Order of two Bloch levels at Γ in an orthorhombic lattice with space group Pba2

A particle in the infinite continuum has H = −∇² + V, with

V = −0.6 C₁ + 0.6 C₂ + 0.6 C₃ + 0.6 C₄
C₁ = cos z
C₂ = sin z
C₃ = cos x cos y sin z
C₄ = sin 2x sin y

The coordinates are the phases bᵢ·r of the cell's reciprocal basis, so ∇² = ∂x² + 1.5∂y² + 2∂z², with energies in units of ħ²b₁²/2m. Reciprocal vectors G = (h, j, l) have integer entries, and |G|² = h² + 1.5j² + 2l².

At Bloch vector k = (0, 0, 0), sector A is odd under (x, y, z) → (−x + π, y + π, z) and (x + π, −y + π, z). Sector B is even under (−x + π, y + π, z), and odd under (−x, −y, z). Bound their lowest levels, E_A and E_B, and Δ = E_B − E_A.

Bounds are rounded outwards (lower ones down, upper ones up), and each term in a sum's upper bound is rounded up. Percentages, and bounds on Δ for this V, come from the printed numbers.

Term by term V ≥ −(0.6×1 + 0.6×1 + 0.6×1 + 0.6×1) = −2.4, and subdividing the cell proves V ≥ v = −1.54.

Sector A has symmetrized waves of kinetic energy 1, 1.5, 2.5, …, of which seven are needed.

function | kinetic energy t | mean square
f₁ = cos x | 1 | 1/2
f₂ = sin x sin y | 2.5 | 1/4
f₃ = cos x cos z | 3 | 1/4
f₄ = cos x sin z | 3 | 1/4
f₅ = cos y sin z | 3.5 | 1/4
f₆ = cos 2x cos y sin z | 7.5 | 1/8
f₇ = sin 3x sin y | 10.5 | 1/4

C₁f₁ = f₃
C₂f₁ = f₄
C₃f₁ = (1/2) f₅ + (1/2) f₆
C₄f₁ = (1/2) f₂ + (1/2) f₇
Vf₁ = 0.3 f₂ − 0.6 f₃ + 0.6 f₄ + 0.3 f₅ + 0.3 f₆ + 0.3 f₇

So f₁ has energy θ = 1, and squared couplings (after normalization) w₂ = 0.3²/2 = 0.045, w₃ = 0.6²/2 = 0.18, w₄ = 0.6²/2 = 0.18, w₅ = 0.3²/2 = 0.045, w₆ = 0.3²/4 = 0.0225 and w₇ = 0.3²/2 = 0.045. W = V − v is nonnegative with mean 1.54 in f₁, so Cauchy–Schwarz gives W ≥ |Wf₁⟩⟨Wf₁|/⟨f₁, Wf₁⟩ (Aronszajn). This rank-one term lifts the lowest level of −∇² + v from −0.54 to at least E, for any E between that and the next level, −0.04, at which Σ w/(t + v − E) ≤ 1.54²/(E + 0.54) − 1.54. At E = −0.05 the left side is 0.045/1.01 + 0.36/1.51 + 0.045/2.01 + 0.0225/6.01 + 0.045/9.01 ≤ 0.045 + 0.239 + 0.023 + 0.004 + 0.005 = 0.316 and the right is at least 3.3, so E_A ≥ −0.05. V averages 0 in f₃, so f₁ + u f₃ has energy (1 − 0.6 u + 1.5 u²)/(1 + 0.5 u²), and u = 0.29 gives E_A ≤ 0.92.

Sector B starts at t = 1, 2.5, 3, …, of which six are needed.

function | t | mean square
g₁ = sin x | 1 | 1/2
g₂ = cos x sin y | 2.5 | 1/4
g₃ = sin x sin z | 3 | 1/4
g₄ = sin x cos z | 3 | 1/4
g₅ = sin 2x cos y sin z | 7.5 | 1/8
g₆ = cos 3x sin y | 10.5 | 1/4

C₁g₁ = g₄
C₂g₁ = g₃
C₃g₁ = (1/2) g₅
C₄g₁ = (1/2) g₂ − (1/2) g₆
Vg₁ = 0.3 g₂ + 0.6 g₃ − 0.6 g₄ + 0.3 g₅ − 0.3 g₆

Here θ = 1, and w₂ = 0.3²/2 = 0.045, w₃ = 0.6²/2 = 0.18, w₄ = 0.6²/2 = 0.18, w₅ = 0.3²/4 = 0.0225 and w₆ = 0.3²/2 = 0.045. Now W has mean 1.54, and E = 0.59 lies between −0.54 and 0.96. The sum is 0.045/0.37 + 0.36/0.87 + 0.0225/5.37 + 0.045/8.37 ≤ 0.122 + 0.414 + 0.005 + 0.006 = 0.547, against 1.54²/1.13 − 1.54 ≥ 0.558, so E_B ≥ 0.59. V averages 0 in g₃, so g₁ + u g₃ has energy (1 + 0.6 u + 1.5 u²)/(1 + 0.5 u²), and u = −0.29 gives E_B ≤ 0.92.

So far −0.33 ≤ Δ ≤ 0.97, which leaves the order open. Now let P project on a sector's n functions of least kinetic energy, listed above or not. Ritz's upper bound ignores the rest. Schur's lower bound keeps the couplings to them, but lowers V to −1.54 among them. Aronszajn's lowers W = V + 1.54 ≥ 0 to WP(PWP)⁻¹PW, and also bounds the second level, which Temple's inequality needs.

sector | n | Ritz (upper) | Schur | Aronszajn | Temple | (upper − best lower)/splitting | time
A | 1 | 1.00 | −0.05 | −0.05 | no bound | 4255% | 5 ms
A | 3 | 0.98 | 0.51 | 0.60 | −1.87 | 1540% | 4 ms
A | 7 | 0.785 | 0.764 | 0.765 | 0.587 | 81% | 5 ms
A | 18 | 0.7754 | 0.7688 | 0.7689 | 0.6745 | 26% | 6 ms
A | 41 | 0.769696 | 0.769677 | 0.769678 | 0.769146 | 0.073% | 10 ms
A | 93 | 0.76967973 | 0.76967927 | 0.76967927 | 0.76965597 | 0.0019% | 27 ms
B | 1 | 1.00 | 0.51 | 0.59 | −32.48 | 1661% | 5 ms
B | 4 | 0.810 | 0.788 | 0.790 | 0.738 | 81% | 5 ms
B | 9 | 0.805 | 0.792 | 0.792 | 0.751 | 53% | 5 ms
B | 22 | 0.79494 | 0.79427 | 0.79429 | 0.79045 | 2.6% | 7 ms
B | 50 | 0.7943616 | 0.7943577 | 0.7943578 | 0.7943077 | 0.015% | 14 ms
B | 120 | 0.79435799 | 0.79435798 | 0.79435798 | 0.79435795 | 4.1×10⁻⁵% | 35 ms

Hence 0.02467825 ≤ Δ ≤ 0.02467872, and A is lower. Among all the levels at this k (uncertified), E_A is band 2 and E_B is band 3.

First-order perturbation theory gives Δ = 0, missing the splitting. Second order gives 1 − 0.045/1.5 − 0.36/2 − 0.045/2.5 − 0.0225/6.5 − 0.045/9.5 ≈ 0.7638 for A, which is provably too low, by about 24% of |Δ|. For B it gives 1 − 0.045/1.5 − 0.36/2 − 0.0225/6.5 − 0.045/9.5 ≈ 0.7818, which is provably too low, by about 51% of |Δ|.

By Hellmann–Feynman, ⟨C⟩ is a level's slope in that term's amplitude. Every term has mean 0 in f₁ and g₁. The means in the converged states are uncertified, and the last column is proved.

term | mean in state A | in state B | Δ without the term
C₁ | 0.26 | 0.26 | [0.0266, 0.0267]
C₂ | −0.29 | −0.26 | [0.0161, 0.0162]
C₃ | −0.09 | −0.01 | [−0.000001, 0.000001]
C₄ | −0.11 | −0.11 | [0.0261, 0.0262]